Temple's bound with a proved gap for a 14-site piece of the square lattice in the Hubbard model

The sites, with one orbital each, lie on a square grid:

     1
 2   3   4   5
 6   7   8   9  10  11
            12  13  14

The 18 nearest-neighbour bonds are 2–3–4–5, 6–7–8–9–10–11, 12–13–14, 1–3, 2–6, 3–7, 4–8, 5–9, 9–12, 10–13 and 11–14. The Hamiltonian is H = −Σ tᵢⱼhᵢⱼ + U Σ nᵢ↑nᵢ↓, where hᵢⱼ = Σσ (c†ᵢσ cⱼσ + h.c.) hops along a bond. The hopping tᵢⱼ is 0.5 on the diagonals 1–2, 1–4, 2–7, 3–6, 3–8, 4–7, 4–9, 5–8, 5–10, 8–12, 9–13, 10–12, 10–14 and 11–13, and 1 on the other bonds, with U = 8.

With five electrons and total spin 1/2, this finite lattice model has 19,110 multiplets, with energies E₀ ≤ E₁ ≤ …. We bound E₀ from both sides, using only products of the Hamiltonian with vectors.

Bounds are rounded outwards: lower ones (including Temple's ρ) down, and upper ones (the mean energies) up. Differences and percentages come from the printed numbers.

Temple's inequality says that a state with mean energy m and variance σ² gives E₀ ≥ m − σ²/(ρ − m), provided that m < ρ ≤ E₁. It follows from ⟨(H − E₀)(H − ρ)⟩ ≥ 0. A Ritz value for E₁ is an upper bound, so it can't serve as ρ. But the repulsion is positive, so no level Eⱼ falls as U grows, and at U = 0 all are known. The one-electron levels are −3.8726, −3.0680, −1.8418, −0.7680, −0.4638, −0.1648, 0.5559, 0.8564, 1.0780, 1.1182, 1.4300, 1.5236, 1.7647 and 1.8521. Listing their occupations from the lowest up, the free doublets begin:

level | occupations | energy
E₀ | 221 | −15.7230
E₁ | 2201 | −14.6492
E₂ | 212 | −14.4968
E₃ | 22001 | −14.3450
E₄ | 220001 | −14.0460
E₅ | 122 | −13.6922
E₆–E₇ | 2111 | −13.4230
E₈ | 2200001 | −13.3253

The free E₁ gives ρ = −14.650, but at U = 8 the best trial state has m = −13.809947, which is above it. So start from E₈ ≥ −13.326 and raise U in steps, with the start and the steps planned from the numerical low spectrum up to the final U. Eⱼ ≥ x means that at most j levels lie below x, so finding i of them in a window under x leaves at most j − i below the window, there and at all larger U. Residuals verify each value to 10⁻⁴ (1.1 s in all, without the planning).

U | known | eigenvalues found below that | conclusion
0.2 | E₈ ≥ −13.326 | −13.3296, −13.3314 | E₆ ≥ −13.332
0.85 | E₆ ≥ −13.332 | −13.3455 | E₅ ≥ −13.346
1.85 | E₅ ≥ −13.346 | −13.3555 | E₄ ≥ −13.356
3 | E₄ ≥ −13.356 | −13.3699, −13.4837 | E₂ ≥ −13.484
3.8 | E₂ ≥ −13.484 | −13.5036 | E₁ ≥ −13.504

So ρ = −13.504 is valid at U = 8, whereas such a chain from E₅ or E₆ is estimated to end near −14.02 or −13.61. The trial states are Lanczos vectors grown from the free ground doublet, which has Σ⟨nᵢ↑nᵢ↓⟩ = 0.005 + 0.027 + 0.067 + 3×0.036 + 0.016 + 0.017 + 0.057 + 0.054 + 0.020 + 0.015 + 0.051 + 0.021 = 0.458, and so m ≈ −15.7230 + 8×0.458. The tridiagonal matrix begins with −12.06, 0.26, 10.31, −2.51, 3.84 on its diagonal and 4.70, 5.10, 7.35, 5.90 beside it. Lehmann's bound is Temple's for the vector of the same Krylov space that makes it highest. Widths are shares of the 1.75 that m gains in all.

Lanczos steps | m ≥ E₀ | σ² | ρ − m | Temple | width | Lehmann | width
0 | −12.059 | 22.1 | −1.445 | no bound | – | no bound | –
1 | −13.6463 | 2.667 | 0.1423 | −32.4 | 1072% | −31.6 | 1026%
2 | −13.764 | 0.281 | 0.260 | −14.85 | 62% | −14.74 | 56%
3 | −13.795 | 0.122 | 0.291 | −14.22 | 24% | −14.08 | 16%
4 | −13.804 | 0.0425 | 0.300 | −13.95 | 8.3% | −13.898 | 5.4%
6 | −13.8089 | 0.00720 | 0.3049 | −13.833 | 1.4% | −13.822 | 0.75%
8 | −13.8097 | 0.00118 | 0.3057 | −13.8136 | 0.22% | −13.8119 | 0.13%
10 | −13.80988 | 0.000260 | 0.30588 | −13.81074 | 0.049% | −13.81033 | 0.026%
12 | −13.809929 | 0.000106 | 0.305929 | −13.81028 | 0.020% | −13.81007 | 0.0081%
15 | −13.809947 | 0.0000135 | 0.305947 | −13.809992 | 0.0026% | −13.809969 | 0.0013%

Taking E₀ ≈ −13.809947, after three steps the upper bound is off by 0.015 and Temple's by 0.41. The inequality allows the admixed states to sit at ρ, 0.306 above E₀, while their typical excitation energy σ²/(m − E₀) is 0.122/0.015 ≈ 8.1. The numerical E₁ ≈ −12.912 in place of ρ would narrow Temple's last bracket by a factor of 2.93. Temple's last bound is −13.809992, and Lehmann's best gives −13.809969 ≤ E₀ ≤ −13.809947. This doublet is nondegenerate, with the next at least 0.305947 higher.